17 particles with the Yukawa repulsion exp(−2r)/r in a periodic 3D cell

17 identical classical particles lie in a periodic cell of volume 17, which is the primitive cell of a bcc lattice. They and their images interact by v(r) = exp(−2r)/r. Enclose e₀, the least value of the energy per particle e.

Bounds are rounded outwards (lower ones down, upper ones up). Gaps come from the printed bounds.

The edges are 2.806, 2.806, 2.806, and the wave exp(2πik·x) with indices (n₁ n₂ n₃) has k² = q/5.248, where q = n₁² + n₂² + n₃² + n₁n₂ + n₁n₃ + n₂n₃. Take Ewald's split v = s + w with s = ∫ exp(−τr²) exp(−1/τ) dτ/√(πτ) over τ > π, and let a hat denote the Fourier transform. Then e = b + ½ Σ s(r) + ½ Σ m ŵ(k). The first sum is over a particle's partners and images, averaged over particles, and the second over k ≠ 0, with m = |Σ exp(2πik·x)|²/289. The constant is b = [ŵ(0) − w(0)]/2 = 0.84012. Both sums are nonnegative, so e₀ ≥ 0.8401.

A Bravais lattice fits if its reciprocal basis has integer indices with determinant ±17. The best found are:
basis | q | first three r (partners) | ½ Σ s | ½ Σ m ŵ | e, at most
(2 −1 −2) (1 −3 1) (1 0 2) | 5, 6, 7 | 0.972 (2), 1.022 (2), 1.175 (2) | 0.0256 | 0.0241 | 0.8899
(1 −2 −1) (2 −2 1) (2 1 −3) | 5, 5, 7 | 0.909 (2), 1.091 (2), 1.123 (2) | 0.0303 | 0.0280 | 0.8985
(1 0 1) (1 −3 0) (2 2 −3) | 3, 7, 9 | 0.825 (2), 0.986 (2), 1.026 (2) | 0.0557 | 0.0633 | 0.9592
(1 0 1) (3 −1 −2) (0 3 −2) | 3, 7, 7 | 0.868 (2), 0.873 (2), 1.186 (2) | 0.0557 | 0.0634 | 0.9593
The best of 304 numerical descents is lower by 0.0033. A particle's nearest partners average 0.47 at 0.93, 1.41 at 1.01, 0.71 at 1.05, 1.41 at 1.11, 2.82 at 1.14 and 4.24 at 1.18, and its verified energy gives e₀ ≤ 0.8866.

Following Delsarte and Yudin, move a function g(x) = Σ g_k cos(2πk·x)/17 from the first sum to the second. Both stay nonnegative if g lies below s summed over images and g_k ≥ −ŵ(k), and the bound rises by [g₀ − g(0)]/2. Linear programs find g, and Taylor bounds on boxes prove the inequality. Gaps are relative to the 0.0465 between b and the upper bound. Unused waves have g_k = 0, so their ½ Σ m ŵ is dropped, which is listed for the best trial on the same scale. The relaxed (dual) optimum can give an unused wave an impossible m ≤ −0.002, and the first with k² < 5.5 is named.
q up to | waves | lower bound | gap | dropped | violated | seconds
1 | 12 | 0.8426 | 95% | 49% | m(1 1 −1) = −0.65 | 0.1
3 | 42 | 0.8559 | 66% | 47% | m(2 0 0) = −0.21 | 0.3
6 | 86 | 0.8652 | 46% | 10% | m(3 0 0) = −0.051 | 0.4
12 | 248 | 0.8796 | 15% | 0.11% | m(4 0 −1) = −0.0093 | 0.5
19 | 530 | 0.8801 | 14% | under 0.1% | m(6 −1 −1) = −0.033 | 0.98
25 | 766 | 0.8801 | 14% | under 0.1% | m(6 −1 −1) = −0.033 | 0.6
So 0.8801 ≤ e₀ ≤ 0.8866.

Some waves of the best certificate, with m averaged over those related by symmetry (uncertified; 0 means zero within the solvers' tolerance):
indices | number | q | k | ŵ | ŵ + g_k | m, relaxed | m, trial
(1 0 0) | 12 | 1 | 0.437 | 0.436 | 0.443 | 0 | 3×10⁻⁵
(1 1 −1) | 6 | 2 | 0.617 | 0.145 | 0.139 | 0 | 3×10⁻⁵
(2 0 −1) | 24 | 3 | 0.756 | 0.0571 | 0.0424 | 0 | 0.0012
(2 0 0) | 12 | 4 | 0.873 | 0.0245 | 0.0103 | 0 | 0.014
(2 1 −1) | 24 | 5 | 0.976 | 0.0110 | 0 | 0.0045 | 0.0041
(3 −1 −1) | 8 | 6 | 1.069 | 0.00512 | 0 | 0.53 | 0.72
(3 0 −1) | 48 | 7 | 1.155 | 0.00244 | 0 | 0.10 | 0.035
(2 2 −2) | 6 | 8 | 1.235 | 0.00118 | 0 | 0.67 | 0.57
(3 0 0) | 12 | 9 | 1.310 | 0.000583 | 0.00081 | 0 | 0.030
(3 1 −2) | 24 | 9 | 1.310 | 0.000583 | 0 | 0.013 | 0.064
Over all waves, and from unrounded values, the trial's ½ Σ (ŵ + g_k) m is 32% of the gap, with 13% from (2 0 0), and its pairs' s − g is the rest.

The infinite fcc crystal has e = 0.8802. That lies within the enclosure, so no frustration is proved.